Free energy of the spin-½ XYZ model on the square lattice at T = 12

The infinite square lattice has a site at each integer (x,y). Bonds join sites that differ by (1,0) or (0,1). Each site has Pauli matrices X, Y, Z, and H is the sum of −XᵢXⱼ − 2 YᵢYⱼ − 4 ZᵢZⱼ over bonds. Bound f = −T ln tr e^(−H/T) per site.

Bounds are rounded outwards (lower ones down, upper ones up). Gaps and their scale Δ come from the printed numbers, and Δ is rounded up.

Cover the lattice with copies of a tile of N sites. The product of their Gibbs states gives Nf ≤ −T ln tr e^(−H_tile/T) + ⟨cut bonds⟩ (Gibbs–Bogoliubov). For a lower bound, put bonds related by H's symmetries in one class, and divide each coupling in the tile by the share of its class that the tiles keep. H is then the mean of that tiling's symmetric images, and as f is concave in H, Nf is at least the scaled tile's free energy.

The tile 1 = (0,0), 2 = (0,1), repeated by (1,0) and (0,2), has these levels.
even number of ↓: on ↑↑, ↓↓, [−4, 1; 1, −4] gives −5, −3
odd number of ↓: on ↑↓, ↓↑, [4, −3; −3, 4] gives 1, 7
The trace is e^(5/12) + e^(1/4) + e^(−1/12) + e^(−7/12) ≈ 4.279, and the cut bonds average zero, so f ≤ −8.7223. Scaling 1–2 by 4 makes the trace e^(5/3) + e^(1) + e^(−1/3) + e^(−7/3) ≈ 8.826275, so f ≥ −13.0664.

The tile 1 = (0,−1), 2 = (0,0), 3 = (0,1), repeated by (1,0) and (0,3), has these levels.
even number of ↓: on ↑↑↑, ↑↓↓, ↓↑↓, ↓↓↑, [−8, 1, 0, 1; 1, 0, −3, 0; 0, −3, 8, −3; 1, 0, −3, 0] gives −8.279, −1.570, 0, 9.849
odd number of ↓: on ↑↑↓, ↑↓↑, ↓↑↑, ↓↓↓, [0, −3, 0, 1; −3, 8, −3, 0; 0, −3, 0, 1; 1, 0, 1, −8] gives −8.279, −1.570, 0, 9.849
With them unrounded, the trace is 2e^(0.68990) + 2e^(0.1308) + 2 + 2e^(−0.8207) ≈ 9.1468, so f ≤ −8.8536. Scaling 1–2, 2–3 by 3 makes the trace 2e^(2.069705) + 2e^(0.39247) + 2 + 2e^(−2.4622) ≈ 20.9767, so f ≥ −12.1737.

The tile 1 = (0,−1), 2 = (1,−1), 3 = (0,0), 4 = (1,0), repeated by (2,0) and (0,2), has these levels.
even number of ↓: the characteristic polynomial has the factor E³ − 336E − 1024, and the levels are −16.558, −16, −3.140, 0 (×3), 16, 19.697
odd number of ↓: −8, −4, 0 (×4), 4, 8
With them unrounded, the trace is e^(1.38) + e^(4/3) + e^(2/3) + e^(1/3) + e^(0.26) + … ≈ 21.0974, so f ≤ −9.1474. Scaling 1–2, 1–3, 2–4, 3–4 by 2 makes the trace e^(2.76) + e^(8/3) + e^(4/3) + e^(2/3) + e^(0.52) + … ≈ 45.499, so f ≥ −11.4531.

These are the bounds from the most compact tiles found, with times that leave out that search.
N | bonds kept | f ≥ | f ≤ | time
2 | 1 of 4 | −13.0664 | −8.7223 | <0.01 s
3 | 2 of 6 | −12.1737 | −8.8536 | <0.01 s
4 | 4 of 8 | −11.4531 | −9.1474 | <0.01 s
6 | 7 of 12 | −11.0790 | −9.2872 | 0.01 s
8 | 10 of 16 | −10.9188 | −9.3572 | 0.05 s
9 | 12 of 18 | −10.7925 | −9.4308 | 0.1 s

Now order the sites by y, then x. Give each a shield, a few earlier sites, and let h be its bonds to earlier sites. By strong subadditivity, f is at least the mean over sites of ⟨h⟩ − T[S(site and shield) − S(shield)]. Each term alone is at least −T ln λmax(R), where R is e^(−h/T) traced over the site.
(0,0) has the earlier neighbours (−1,0), (0,−1), and R has eigenvalues 2.000, 2.120, 2.470, 2.557. Its shield then grows by (1,−1), (2,−1), (3,−1), (−2,0).
So −12 ln(2.557) gives f ≥ −11.27. The Markov entropy decomposition instead minimizes that mean over density matrices that agree wherever their images under H's symmetries overlap, with shields grown to k sites. Its gap to the best tiling's f ≤ −9.4308 is given relative to Δ = 1.76, the most that the best lower bound lets f lie below −T ln 2.
k | unknown averages | f ≥ | gap/Δ | time
2 | 6 | −10.9110 | 84% | 0.07 s
3 | 24 | −10.2960 | 49% | 0.07 s
4 | 108 | −10.1482 | 41% | 0.2 s
5 | 474 | −10.1266 | 40% | 4 s
6 | 1590 | −10.0774 | 37% | 130 s

These are some uncertified averages in the density matrices that attain those bounds, with a dash where none of them holds the sites.
average | k = 2 | k = 3 | k = 6
⟨XX⟩ on (0,0), (1,0) | 0.003 | 0.012 | 0.019
⟨YY⟩ on (0,0), (1,0) | 0.072 | 0.094 | 0.116
⟨ZZ⟩ on (0,0), (1,0) | 0.563 | 0.477 | 0.405
⟨ZZ⟩ on (0,0), (1,−1) | 0.965 | 0.468 | 0.283
⟨ZZ⟩ on (−1,0), (1,−1) | – | 0.901 | 0.233

For comparison, the high-temperature series −T ln 2 − 21T⁻¹ + 16T⁻² − (119/2)T⁻³ is no bound. It is set beside the bounds on f here.
T | k = 4 ≥ | tiles ≤ | series
48 | −33.704 | −33.558 | −33.702
24 | −17.501 | −17.202 | −17.487
12 | −10.149 | −9.430 | −9.991
6 | −8.147 | −6.323 | −7.490
3 | −8.061 | −5.634 | −9.505